An off-centre donor in a parabolic dot and a magnetic field

The confinement has ω_x = 0.5, ω_y = 0.5 and ω_z = 2, and B = 1 lies along z. In effective atomic units and without spin, H = ½(p + A)² + 0.125(x − 1)² + 0.125y² + 2z² − 1/r, with A = (−½y, ½x, 0). Enclose E, the lowest level with even parity under z → −z, in the 3D continuum.

Bounds, including intermediate ones, are rounded outwards (lower ones down, upper ones up). Gaps and percentages come from the printed numbers.

Expanded, H = H₀ − 1/r with H₀ = ½p² + 0.25ρ² + 2z² − 0.25x + ½L_z + 0.125, where ρ² = x² + y². Its normal modes have Ω⁴ − 1.5Ω² + 0.0625 = 0, or Ω = 0.2071 and 1.207; Ω = 2 along z. So its spectrum in the sector starts at E₀ ≈ 1.707.

By the diamagnetic inequality, 0.295(p + A)² − 1/r ≥ −0.5/0.59. The rest of H is at least 1.020, so E ≥ 0.172. Giving 0.19p² to the attraction puts its level n = 1 at −0.5/0.38. Then H₀ − 0.19p² has Ω⁴ − 1.12Ω² + 0.0036 = 0, or Ω = 0.05678 and 1.057; Ω = 1.575 along z; and a classical minimum of −19/96, so it's at least 1.146. Together, E ≥ −0.170. From above, the trial function e^(−λr) with nℓ, m = 1s, 0 has ⟨H⟩ = 0.5λ² − λ + 0.125 + 2.5/λ², and λ = 1.8 gives E ≤ 0.717.

To prove E ≥ ε, show that H − ε has no negative eigenvalue. For a share t of the kinetic energy, write H − ε = [t(p² + λ²)/2 − 1/r] + W. The bracket is diagonal in the Sturmians, which are Coulomb functions with the common exponent λ and ⟨1/r⟩ = 1. Its entries are tλn − 1, with n = radial nodes + ℓ + 1, so only the first few are negative. If W ≥ 0, then W ≥ WP(PWP)⁻¹PW for any projector P (Aronszajn), and with P on a few Sturmians that leaves a finite matrix. For one function φ, with w = ⟨s, Wφ⟩ on each Sturmian s, the determinant changes sign, so that one negative eigenvalue is lifted, if ⟨φ, Wφ⟩ + Σw²/(tλn − 1) < 0. Sturmians left out of a table have w = 0.

Take t = 0.36, λ = 2.2 and ε = 0.33. Then H₀ − 0.18p² has Ω⁴ − 1.14Ω² + 0.0049 = 0, or Ω = 0.065685 and 1.0657; Ω = 1.6 along z; and a classical minimum of −9/56, so it's at least 1.2049. That is at least ε + tλ²/2 = 1.2012, so W ≥ 0. For the single Sturmian φ with nℓ, m = 1s, 0, which L_z annihilates,
  Wφ = [1.408/r − 2.625 + 0.25ρ² + 2z² − 0.25x]φ.
The table has each operator's element between s and φ at λ = 1. By scaling, w is their sum with the weights −2.625/2.2 ≈ −1.1932, 0.25/2.2³ ≈ 0.023479, 2/2.2³ ≈ 0.18783 and −0.25/2.2² ≈ −0.051653, plus 1.408 for s = φ.
s (nℓ, m) | overlap | ρ² | z² | x | w | tλn − 1 | w²/(tλn − 1)
1s, 0 | 1 | 2 | 1 | 0 | 0.4496 | −0.208 | −0.9718
2s, 0 | −√2/2 | −3√2 | −3√2/2 | 0 | 0.3457 | 0.584 | 0.2046
2p, 1 | 0 | 0 | 0 | −1 | 0.05165 | 0.584 | 0.004568
2p, −1 | 0 | 0 | 0 | 1 | −0.05165 | 0.584 | 0.004568
3s, 0 | 0 | 2√3 | √3 | 0 | 0.4067 | 1.376 | 0.1202
3p, 1 | 0 | 0 | 0 | 1/2 | −0.02583 | 1.376 | 4.8e-4
3p, −1 | 0 | 0 | 0 | −1/2 | 0.02583 | 1.376 | 4.8e-4
3d, 0 | 0 | −√6 | √6 | 0 | 0.4026 | 1.376 | 0.1178
4s, 0 | 0 | −1 | −1/2 | 0 | −0.1174 | 2.168 | 0.006357
4d, 0 | 0 | 1 | −1 | 0 | −0.1644 | 2.168 | 0.01247
The last column and ⟨φ, Wφ⟩ = 0.4496 add up to −0.051 < 0. That lifts the bracket's only negative entry, so E ≥ 0.33.

A mixture φ = Σ c·s does better, at t = 0.22, λ = 3 and ε = 0.38. Then H₀ − 0.11p² has Ω⁴ − 1.28Ω² + 0.0196 = 0, or Ω = 0.12450 and 1.1245; Ω = 1.7664 along z; and a classical minimum of −11/224, so it's at least 1.4585. That covers ε + tλ²/2 = 1.37. With ⟨X⟩ for ⟨s, Xφ⟩ at λ = 3,
  w = ⟨s, Wφ⟩ = 2.34·n·c − 4.755⟨1⟩ + 0.25⟨ρ²⟩ + 2⟨z²⟩ − 0.25⟨x⟩, as L_z annihilates φ.
s (nℓ, m) | c | ⟨1⟩ | ⟨ρ²⟩ | ⟨z²⟩ | ⟨x⟩ | w | tλn − 1 | w²/(tλn − 1)
1s, 0 | 6 | 2.4714 | 0.75871 | 0.37936 | 0 | 3.237 | −0.34 | −30.82
2s, 0 | −2 | −2.7475 | −1.9798 | −0.98992 | 0 | 1.230 | 0.32 | 4.728
2p, 1 | 0 | 0 | 0 | 0 | −1.138 | 0.2845 | 0.32 | 0.2529
2p, −1 | 0 | 0 | 0 | 0 | 1.138 | −0.2845 | 0.32 | 0.2529
3s, 0 | 0 | 0.8165 | 2.221 | 1.111 | 0 | −1.105 | 0.98 | 1.246
3p, 1 | 0 | 0 | 0 | 0 | 0.9619 | −0.2405 | 0.98 | 0.059
3p, −1 | 0 | 0 | 0 | 0 | −0.9619 | 0.2405 | 0.98 | 0.059
3d, 0 | 0 | 0 | −1.186 | 1.186 | 0 | 2.076 | 0.98 | 4.398
4s, 0 | 0 | 0 | −1.165 | −0.5825 | 0 | −1.456 | 1.64 | 1.293
4p, 1 | 0 | 0 | 0 | 0 | −0.24845 | 0.06211 | 1.64 | 0.0024
4p, −1 | 0 | 0 | 0 | 0 | 0.24845 | −0.06211 | 1.64 | 0.0024
4d, 0 | 0 | 0 | 0.8508 | −0.8508 | 0 | −1.489 | 1.64 | 1.352
5s, 0 | 0 | 0 | 0.2342 | 0.1171 | 0 | 0.2928 | 2.3 | 0.037
5d, 0 | 0 | 0 | −0.1960 | 0.1960 | 0 | 0.3430 | 2.3 | 0.051
Here Σ cw = 16.96 and the last column sums to −17.09. Their total is negative, so E ≥ 0.38.

Now P takes all Sturmians with n ≤ N. The upper bound is Rayleigh–Ritz's in the same shells, with its own λ, and both are checked in interval arithmetic.
N | functions | λ | t | lower | upper | gap/binding | seconds, given λ
1 | 1 | 2.3 | 0.34 | 0.34 | 0.72 | 0.31 | 0.01
2 | 4 | 3 | 0.228 | 0.417 | 0.61 | 0.16 | 0.02
3 | 10 | 2.5 | 0.288 | 0.450 | 0.511 | 0.050 | 0.02
5 | 35 | 3 | 0.218 | 0.4755 | 0.4845 | 0.0073 | 0.03
7 | 84 | 3 | 0.217 | 0.48102 | 0.48200 | 8.0e-4 | 0.08
10 | 220 | 4 | 0.1353 | 0.481764 | 0.4817942 | 2.5e-5 | 0.5
14 | 560 | 5 | 0.09058 | 0.48178885 | 0.48178916 | 2.5e-7 | 6
With E₀ ≈ 1.707106781, the binding energy obeys 1.22531762 ≤ E₀ − E ≤ 1.22531794, and relative gaps use its lower end. The earlier lower bounds fall short of the best upper one by 25% (diamagnetic inequality), 53% (shared kinetic energy), 12% (one-function projection) and 8.3% (mixture). For a host like ZnO (mass 0.27, permittivity 8) the energy unit is 115 meV, so this level lies about 141 meV below E₀ at 268 T.

Perturbation theory from −1/2 adds 2.625 at first order, and −1075/48 (ℓ = 0), −9/64 (ℓ = 1) and −245/24 (ℓ = 2) at second order. Its total, −30.6, is below the best lower bound by 2540% of the binding energy.

Keeping only the lowest angular momenta, at N = 10 and the same λ, with t searched afresh:
max ℓ | its weight in ψ at N = 14 (uncertified) | lower | upper
0 | 0.9501 | 0.426 | 0.60
1 | 0.0202 | 0.436 | 0.580
2 | 0.0273 | 0.4739 | 0.493
3 | 0.0012 | 0.4746 | 0.4887
4 | 0.0011 | 0.4804 | 0.48275

The best Ritz function's moments (uncertified), with the first trial's in brackets, are ⟨1/r⟩ ≈ 1.56 (1.80), ⟨x²⟩ ≈ 0.419 (0.309), ⟨y²⟩ ≈ 0.373 (0.309), ⟨z²⟩ ≈ 0.203 (0.309), ⟨x⟩ ≈ 0.171 (0) and ⟨L_z⟩ ≈ −0.0154 (0).

Varying a factor on the confining frequencies:
factor | E₀ | binding at least | at most
0.3 | 0.8220 | 1.0301 | 1.0302
0.7 | 1.310 | 1.1617 | 1.1618
1 | 1.707 | 1.2253 | 1.2254
1.4 | 2.260 | 1.2823 | 1.2824

The sector's lowest level of H + gx is concave in g, and its slope is the mean ⟨x⟩. So the chords between lower bounds at ±g and E ≤ 0.48178916 enclose that mean.
g | lower at g | lower at −g | mean ≥ | ≤
0.07 | 0.49192926 | 0.46795125 | 0.144 | 0.198
0.007 | 0.48296400 | 0.48057677 | 0.1678 | 0.1732
0.0008 | 0.48192504 | 0.48165212 | 0.1698 | 0.1713